A quantum dot of 21 unit cubes in three layers

Layer 1:
· A · ·
B C D ·
E F G ·
· H I ·

Layer 2:
· · · ·
J K L M
N O P ·
· Q · ·

Layer 3:
· · · ·
R S · ·
T U · ·
· · · ·

Layers are stacked along z, with x to the right and y up the page. Bound the lowest eigenvalue λ of the continuum −∇² in the union of A to U, with ψ = 0 on its surface. Then bound the probabilities of some well-occupied cubes.

Bounds, including those on probabilities, are rounded outwards (lower ones down, upper ones up). Gaps and the probabilities' ranges come from the printed bounds.

Enlarging the dot lowers λ, so the enclosing 4×4×3 box gives λ ≥ π²(1/16 + 1/16 + 1/9) ≥ 2.330. The ball of the same volume 21, with a radius just under 1.7115, lies lower too (Faber–Krahn), so λ ≥ π²/1.7115² ≥ 3.369. Along a wall-to-wall chord of length ℓ, the kinetic energy is at least π²/ℓ² per unit probability. Summed over the axis-parallel chords through a point, 1/ℓ² is 1/16 + 1/9 + 1/9 = 41/144 in C, F and K; 1/9 + 1/9 + 1/9 = 1/3 in O; 1/16 + 1/9 + 1/4 = 61/144 in J; 1/9 + 1/9 + 1/4 = 17/36 in B, D, E, G and N; 1/16 + 1/4 + 1/4 = 9/16 in H and L; 1/9 + 1/4 + 1/4 = 11/18 in P, R, S, T and U; and no less in A, I, M and Q. So λ ≥ 41π²/144 ≥ 2.810.

A plane section, which costs at least its own lowest level (certified separately), can replace two of the chords. Each cube then pays for its section and for the chord normal to it.

normal | sections and their lower bounds | a cheapest cube | λ ≥
x | ACFHKOQSU 2.67; BEJNRT 3.56; DGILP 4.69; M 19.73 | K: 2.67 + π²/16 | 3.28
y | BCDJKLMRS 2.69; EFGNOPTU 2.72; HIQ 9.58; A 19.73 | C: 2.69 + π²/16 | 3.30
z | ABCDEFGHI 2.57; JKLMNOPQ 3.21; RSTU 4.93 | B: 2.57 + π²/9 | 3.66

The inscribed 3×2×2 box BCDEFGJKLNOP gives λ ≤ 11π²/18 ≤ 6.032. A better trial state mixes the normalized ground states of four boxes, each extended by zero: u₁ on BCDEFGJKLNOP (3×2×2, level 6.032), u₂ on BCEFJKNORSTU (2×2×3, level 6.032), u₃ on CDFGHI (2×3×1, level 13.44) and u₄ on CFHKOQ (1×3×2, level 13.44). Where they overlap, (∫uᵢuⱼ, ∫∇uᵢ·∇uⱼ) is (0.656, 3.06) for u₁u₂; (0.394, 1.84) for u₁u₃ and u₂u₄; (0.580, 2.71) for u₁u₄; (0.0923, −0.0253) for u₂u₃; (0.360, 2.18) for u₃u₄. These are rounded to the safe side, and ψ = 10u₁ + 10u₂ + u₃ + u₄ has ∫ψ² ≥ 363.126 and ∫|∇ψ|² ≤ 1976.934, so λ ≤ 5.445.

Hersch's method gives each shared face its own number p, and adds p∫ψ² over that face to the energy on one side and −p∫ψ² on the other, which changes nothing in total. Each cube then separates into intervals with these Robin coefficients at their ends (∞ at walls), and λ is at least the lowest cube's level. The table gives each interval's two coefficients and its ground state, with rounded constants and coordinates measured within the cube, and adds up the exact levels, each rounded down.

cube | x ends: ground state | y | z | level ≥
A | (∞, ∞): sin(πx) | (−3.9, ∞): sinh(3.90(1−y)) | (∞, ∞): sin(πz) | 9.86 − 15.19 + 9.86 = 4.53
B | (∞, −0.7): sin(0.921x) | (−0.1, ∞): sin(1.50(1−y)) | (∞, −0.4): sin(1.26z) | 0.84 + 2.26 + 1.59 = 4.69
C | (0.7, 0.7): cos(1.12x − 0.56) | (−0.2, 3.9): sin(1.11(1−y) + 0.28) | (∞, −0.2): sin(1.43z) | 1.25 + 1.24 + 2.05 = 4.54
D | (−0.7, ∞): sin(0.921(1−x)) | (−0.1, ∞): sin(1.50(1−y)) | (∞, −0.4): sin(1.26z) | 0.84 + 2.26 + 1.59 = 4.69
E | (∞, −0.8): sin(0.759x) | (∞, 0.1): sin(1.63y) | (∞, −0.5): sin(1.17z) | 0.57 + 2.66 + 1.35 = 4.58
F | (0.8, 0.7): cos(1.15x − 0.61) | (1.8, 0.2): sin(1.17y + 0.57) | (∞, −0.3): sin(1.35z) | 1.32 + 1.35 + 1.82 = 4.49
G | (−0.7, ∞): sin(0.921(1−x)) | (1.9, 0.1): sin(1.12y + 0.53) | (∞, 0): sin(πz/2) | 0.84 + 1.26 + 2.46 = 4.56
H | (∞, 1.6): sin(2.20x) | (∞, −1.8): sinh(1.68y) | (∞, 0.1): sin(1.63z) | 4.83 − 2.82 + 2.66 = 4.67
I | (−1.6, ∞): sinh(1.43(1−x)) | (∞, −1.9): sinh(1.80y) | (∞, ∞): sin(πz) | −2.04 − 3.24 + 9.86 = 4.58
J | (∞, −0.4): sin(1.26x) | (−0.2, ∞): sin(1.43(1−y)) | (0.4, 0.7): cos(0.995z − 0.38) | 1.59 + 2.05 + 0.99 = 4.63
K | (0.4, 1): cos(1.09x − 0.35) | (−0.1, ∞): sin(1.50(1−y)) | (0.2, 1.2): cos(1.04z − 0.19) | 1.19 + 2.26 + 1.09 = 4.54
L | (−1, 3.9): sinh(0.719(1−x) + 0.19) | (−0.2, ∞): sin(1.43(1−y)) | (0.4, ∞): sin(1.79(1−z)) | −0.52 + 2.05 + 3.20 = 4.73
M | (−3.9, ∞): sinh(3.90(1−x)) | (∞, ∞): sin(πy) | (∞, ∞): sin(πz) | −15.19 + 9.86 + 9.86 = 4.53
N | (∞, −0.8): sin(0.759x) | (∞, 0.2): sin(1.69y) | (0.5, 0.8): cos(1.08z − 0.44) | 0.57 + 2.85 + 1.15 = 4.57
O | (0.8, 1.2): cos(1.30x − 0.55) | (2.7, 0.1): sin(1.23y + 0.43) | (0.3, 1.5): cos(1.16z − 0.25) | 1.68 + 1.50 + 1.35 = 4.53
P | (−1.2, ∞): sinh(0.790(1−x)) | (∞, 0.2): sin(1.69y) | (0, ∞): cos(πz/2) | −0.63 + 2.85 + 2.46 = 4.68
Q | (∞, ∞): sin(πx) | (∞, −2.7): sinh(2.67y) | (−0.1, ∞): sin(1.50(1−z)) | 9.86 − 7.16 + 2.26 = 4.96
R | (∞, −0.4): sin(1.26x) | (−0.1, ∞): sin(1.50(1−y)) | (−0.7, ∞): sin(0.921(1−z)) | 1.59 + 2.26 + 0.84 = 4.69
S | (0.4, ∞): sin(1.79(1−x)) | (−0.2, ∞): sin(1.43(1−y)) | (−1.2, ∞): sinh(0.790(1−z)) | 3.20 + 2.05 − 0.63 = 4.62
T | (∞, −0.5): sin(1.17x) | (∞, 0.1): sin(1.63y) | (−0.8, ∞): sin(0.759(1−z)) | 1.35 + 2.66 + 0.57 = 4.58
U | (0.5, ∞): sin(1.84(1−x)) | (∞, 0.2): sin(1.69y) | (−1.5, ∞): sinh(1.29(1−z)) | 3.37 + 2.85 − 1.66 = 4.56

Hence λ ≥ 4.49, set by F, which beats the planes' 3.66. Subdividing tightens this. Each row below uses the optimal p on its grid for the lower bound, and Rayleigh–Ritz with piecewise triquadratic functions for the upper one. Graded parts grow as 1:3:5 from both ends.

parts per side | numbers p | functions | lower | upper | gap/upper | time
1 | 35 | 77 | 4.58 | 4.95 | 7.5% | 9 ms
2 equal | 392 | 939 | 4.68 | 4.89 | 4.3% | 50 ms
4 equal | 3584 | 9047 | 4.772 | 4.869 | 2.0% | 1.0 s
4 graded | 3584 | 9047 | 4.796 | 4.863 | 1.4% | 1.3 s
6 graded | 12600 | 32387 | 4.825 | 4.859 | 0.70% | 12 s

Add a potential ±v where the ground state has probability P. As a trial state it gives λ(±v) ≤ λ ± vP, so with λ ≤ 4.859, Hersch's lower bounds on λ(+v) and λ(−v) confine P.

place | v | λ(+v) ≥ | λ(−v) ≥ | proved range of P | best trial state
O | 2 | 5.172 | 4.319 | 15.6% to 27.0% | 20.8%
K | 2 | 5.079 | 4.436 | 11.0% to 21.2% | 16.1%
F | 2 | 4.998 | 4.519 | 6.9% to 17.0% | 11.7%